Density-matrix bounds for triplet NaP as its bond stretches, (6e, 8o)

The bond length is set to r = 2.3, 2.67, 3.2, 3.9, 4.5, 5.3 and 6.7 Å. At each point H is the Coulomb Hamiltonian of 6 electrons in the 8 natural orbitals of a ³A₂ CASSCF/cc-pVDZ solution, with 10 inner orbitals (6 a₁, 2 b₁, 2 b₂) kept full. This finite model is defined by its integrals in double precision, and its lower bounds say nothing about the continuum.

Orbitals at 2.67 Å (C2v labels; main atomic weights; outer means beyond the valence shells):
1 (a₁): P 3sσ
2 (a₁): σ; P 3p 79%, Na 3s 19%
3 (b₁), 4 (b₂): P 3pπ
5 (a₁): σ*; Na 3s 63%, P 3p 20%, non-valence 15%
6 (a₁): outer P dσ
7 (b₁), 8 (b₂): outer P dπ

E(r) is H's lowest triplet eigenvalue, in millihartree (mEh) from −502.562 hartree. The correlation energy will mean its depth below Φ, the high-spin determinant of these orbitals with most weight in that state. How do the lower bounds hold up along this path, and what do they prove about its shape?

Energy bounds are rounded outwards (lower ones down, upper ones up). The gaps and percentages that follow come from the printed numbers.

⟨H⟩ is linear in the one- and two-electron density matrices (the moments), so its minimum under conditions that every state obeys is a lower bound, here certified in interval arithmetic. The minimizing moments are called the optimum. With annihilators a, occupations n = a†a and their total N, ⟨B†B⟩ ≥ 0 for any linear combination B of monomials aa (D), a†a† (Q) or a†a (G). For aaa (T1) or a†aa (T2), the three-electron terms cancel in ⟨B†B + BB†⟩ ≥ 0. With S_z = S = 1, the sum rules are ⟨X(N↑ − 4)⟩ = ⟨X(N↓ − 2)⟩ = ⟨XS₊⟩ = 0 for X = 1 or a†a.

Full CI gives the trial state Ψ (³A₂), which is numerically exact, so the gaps below are the lower bounds' own slack.
r | natural occupations | weight of Φ | correlation energy | E ≤
2.3 Å | 1.97 1.94 1.00 1.00 0.04 0.02 0.02 0.02 | 0.95 | 54.0 | −37.757
2.67 Å | 1.97 1.92 1.00 1.00 0.06 0.02 0.01 0.01 | 0.93 | 56.6 | −56.208
3.2 Å | 1.97 1.78 1.00 1.00 0.21 0.02 0.01 0.01 | 0.83 | 69.8 | −51.470
3.9 Å | 1.97 1.45 1.00 1.00 0.55 0.01 0.01 0.01 | 0.60 | 101 | −42.923
4.5 Å | 1.97 1.26 1.00 1.00 0.74 0.01 0.01 0.01 | 0.47 | 127 | −40.117
5.3 Å | 1.97 1.12 1.00 1.00 0.87 0.01 0.01 0.01 | 0.39 | 152 | −38.976
6.7 Å | 1.97 1.03 1.00 1.00 0.96 0.01 0.01 0.01 | 0.34 | 181 | −38.620
At 3.9 Å, 4.5 Å, 5.3 Å and 6.7 Å, Φ is a poor reference. It may lie well above the Hartree–Fock determinant, which would make the relative gaps there look smaller.

Lower bounds, with each gap as a share of the correlation energy:
r | DQ | DQG | DQG+T1 | DQG+T1+T2
2.3 Å | −217.5 (333%) | −46.98 (17%) | −43.28 (10%) | −37.923 (0.31%)
2.67 Å | −234.8 (316%) | −65.95 (17%) | −62.17 (11%) | −56.406 (0.35%)
3.2 Å | −229.3 (255%) | −62.80 (16%) | −58.85 (11%) | −51.771 (0.43%)
3.9 Å | −209.5 (165%) | −54.36 (11%) | −51.21 (8.2%) | −43.266 (0.34%)
4.5 Å | −200.5 (126%) | −51.17 (8.7%) | −48.34 (6.5%) | −40.451 (0.26%)
5.3 Å | −197.6 (104%) | −49.75 (7.1%) | −47.07 (5.3%) | −39.301 (0.21%)
6.7 Å | −196.1 (87%) | −49.28 (5.9%) | −46.69 (4.5%) | −38.944 (0.18%)
mean seconds | 0.7 | 1.2 | 2.5 | 16

Next is the DQG optimum, uncertified. An eigenvalue is the least value of a condition's mean square over B with coefficients of norm 1 (– if above −10⁻⁵).
r | DQG gap | largest difference from Ψ's occupations | T1 eigenvalue | T2 eigenvalue | gap closed by T1
2.3 Å | 9.223 | 0.073 | −0.0065 | −0.014 | 40%
2.67 Å | 9.742 | 0.045 | −0.0065 | −0.015 | 39%
3.2 Å | 11.33 | 0.036 | −0.0084 | −0.020 | 35%
3.9 Å | 11.437 | 0.0057 | −0.0081 | −0.016 | 28%
4.5 Å | 11.053 | 0.012 | −0.0072 | −0.013 | 26%
5.3 Å | 10.774 | 0.012 | −0.0073 | −0.013 | 25%
6.7 Å | 10.66 | 0.0092 | −0.0070 | −0.013 | 24%

At 2.67 Å, Ψ has the leading weights |22110000⟩ 0.934, |20112000⟩ 0.020, |21111000⟩ 0.011 (digits are occupations of that point's natural orbitals, in order). The DQG optimum violates T2, for example on orbitals 1 [P 3sσ], 2 [σ], 5 [σ*] and 6 [outer P dσ]. Take B₁ = a†₅↓a₆↑a₁↑ and B₂ = a†₁↓a₂↑a₁↑ (braces are anticommutators).
rounded mean of | Ψ | DQG
{B₁†, B₁} = n₁↑(1−n₅↓)n₆↑ + (1−n₁↑)n₅↓(1−n₆↑) = n₅↓ − n₁↑n₅↓ + n₁↑n₆↑ − n₅↓n₆↑ | 0.0070 | 0.0029
{B₂†, B₂} = n₁↑(1−n₁↓)n₂↑ + (1−n₁↑)n₁↓(1−n₂↑) | 0.0081 | 0.0019
{B₁†, B₂} = [n₁↑ + (1−n₁↑)]a†₁↓a†₆↑a₅↓a₂↑ = a†₁↓a†₆↑a₅↓a₂↑ | −0.0028 | −0.0040
In the last column the cross term's size exceeds the Cauchy–Schwarz limit √(0.0029×0.0019) = 0.0023. For B = B₁ + B₂, ⟨B†B + BB†⟩ = 0.0029 + 0.0019 − 2×0.0040 = −0.0032, against 0.0095 in Ψ. Alone, this 2×2 block gives E ≥ −65.91, closing 0.4% of the gap.

That optimum also violates T1, for example on orbitals 1 [P 3sσ], 3 [P 3pπ], 6 [outer P dσ] and 7 [outer P dπ]. Take B₁ = a₇↑a₆↑a₃↓ and B₂ = a₇↑a₃↑a₁↓.
rounded mean of | Ψ | DQG
{B₁†, B₁} = n₃↓n₆↑n₇↑ + (1−n₃↓)(1−n₆↑)(1−n₇↑) = 1 − n₃↓ − n₆↑ − n₇↑ + n₃↓n₆↑ + n₃↓n₇↑ + n₆↑n₇↑ | 0.9760 | 0.9597
{B₂†, B₂} = n₁↓n₃↑n₇↑ + (1−n₁↓)(1−n₃↑)(1−n₇↑) | 0.0039 | −0.0004
{B₁†, B₂} = [n₇↑ + (1−n₇↑)]a†₃↓a†₆↑a₃↑a₁↓ = a†₃↓a†₆↑a₃↑a₁↓ | 0.0322 | 0.0385
The last column's −0.0004 for B₂ is already impossible, and the cross term makes it worse. For B = B₁ − 15B₂, ⟨B†B + BB†⟩ = 0.9597 − 225×0.0004 − 30×0.0385 = −0.2853, against 0.8875 in Ψ. Alone, this 2×2 block gains next to nothing.

At 3.9 Å, where the DQG gap is largest in mEh, Ψ has the leading weights |22110000⟩ 0.599, |21111000⟩ 0.211, |20112000⟩ 0.158. The DQG optimum violates T2, for example on orbitals 1 [P 3sσ], 2 [σ] and 5 [σ*]. Take B₁ = a†₁↓a₂↓a₂↑ and B₂ = a†₁↓a₅↓a₂↑.
rounded mean of | Ψ | DQG
{B₁†, B₁} = (1−n₁↓)n₂↑n₂↓ + n₁↓(1−n₂↑)(1−n₂↓) = n₁↓ − n₁↓n₂↑ − n₁↓n₂↓ + n₂↑n₂↓ | 0.1673 | 0.1469
{B₂†, B₂} = (1−n₁↓)n₂↑n₅↓ + n₁↓(1−n₂↑)(1−n₅↓) | 0.0621 | 0.0608
{B₁†, B₂} = [(1−n₁↓)n₂↑ − n₁↓(1−n₂↑)]a†₂↓a₅↓ = −(n₁↓ − n₂↑)a†₂↓a₅↓ | −0.0927 | −0.0986
In the last column the cross term's size exceeds the Cauchy–Schwarz limit √(0.1469×0.0608) = 0.0945. For B = 2B₁ + 3B₂, ⟨B†B + BB†⟩ = 4×0.1469 + 9×0.0608 − 12×0.0986 = −0.0484, against 0.1157 in Ψ. Alone, this 2×2 block gives E ≥ −54.33, closing 0.3% of the gap.

That optimum also violates T1, for example on orbitals 2 [σ], 3 [P 3pπ] and 5 [σ*]. Take B₁ = a₃↓a₃↑a₂↓ and B₂ = a₅↓a₂↓a₂↑.
rounded mean of | Ψ | DQG
{B₁†, B₁} = n₂↓n₃↑n₃↓ + (1−n₂↓)(1−n₃↑)(1−n₃↓) = 1 − n₂↓ − n₃↑ − n₃↓ + n₂↓n₃↑ + n₂↓n₃↓ + n₃↑n₃↓ | 0.0036 | 0.0068
{B₂†, B₂} = n₂↑n₂↓n₅↓ + (1−n₂↑)(1−n₂↓)(1−n₅↓) | 0.0056 | 0.0011
{B₁†, B₂} = −[n₂↓ + (1−n₂↓)]a†₃↑a†₃↓a₅↓a₂↑ = −a†₃↑a†₃↓a₅↓a₂↑ | −0.0025 | −0.0057
In the last column the cross term's size exceeds the Cauchy–Schwarz limit √(0.0068×0.0011) = 0.0027. For B = B₁ + B₂, ⟨B†B + BB†⟩ = 0.0068 + 0.0011 − 2×0.0057 = −0.0035, against 0.0042 in Ψ. Alone, this 2×2 block gains next to nothing.

At 6.7 Å, Ψ has the leading weights |22110000⟩ 0.339, |21111000⟩ 0.324, |20112000⟩ 0.306. The DQG optimum violates T1, for example on orbitals 3, 4 [P 3pπ] and 6 [outer P dσ]. For B = a₆↑a₄↑a₃↑, {B†, B} = n₃↑n₄↑n₆↑ + (1−n₃↑)(1−n₄↑)(1−n₆↑) = 1 − n₃↑ − n₄↑ − n₆↑ + n₃↑n₄↑ + n₃↑n₆↑ + n₄↑n₆↑ has the mean 0.0061 in Ψ, but −0.0019 in that optimum. Alone, this inequality gains next to nothing.

One point's lower bound and another's upper bound enclose E(6.7 Å) − E(2.67 Å), which the trial energies put at 17.588.
conditions | at least | at most | width over that
DQG | −49.28 − (−56.208) = 6.928 | −38.620 − (−65.95) = 27.33 | 116%
DQG+T1 | −46.69 − (−56.208) = 9.518 | −38.620 − (−62.17) = 23.55 | 80%
DQG+T1+T2 | −38.944 − (−56.208) = 17.264 | −38.620 − (−56.406) = 17.786 | 3.0%
DQG+T1+T2 proves that 2.67 Å is the lowest of these points in this orbital space, whereas DQG+T1 cannot rule out 3.2 Å.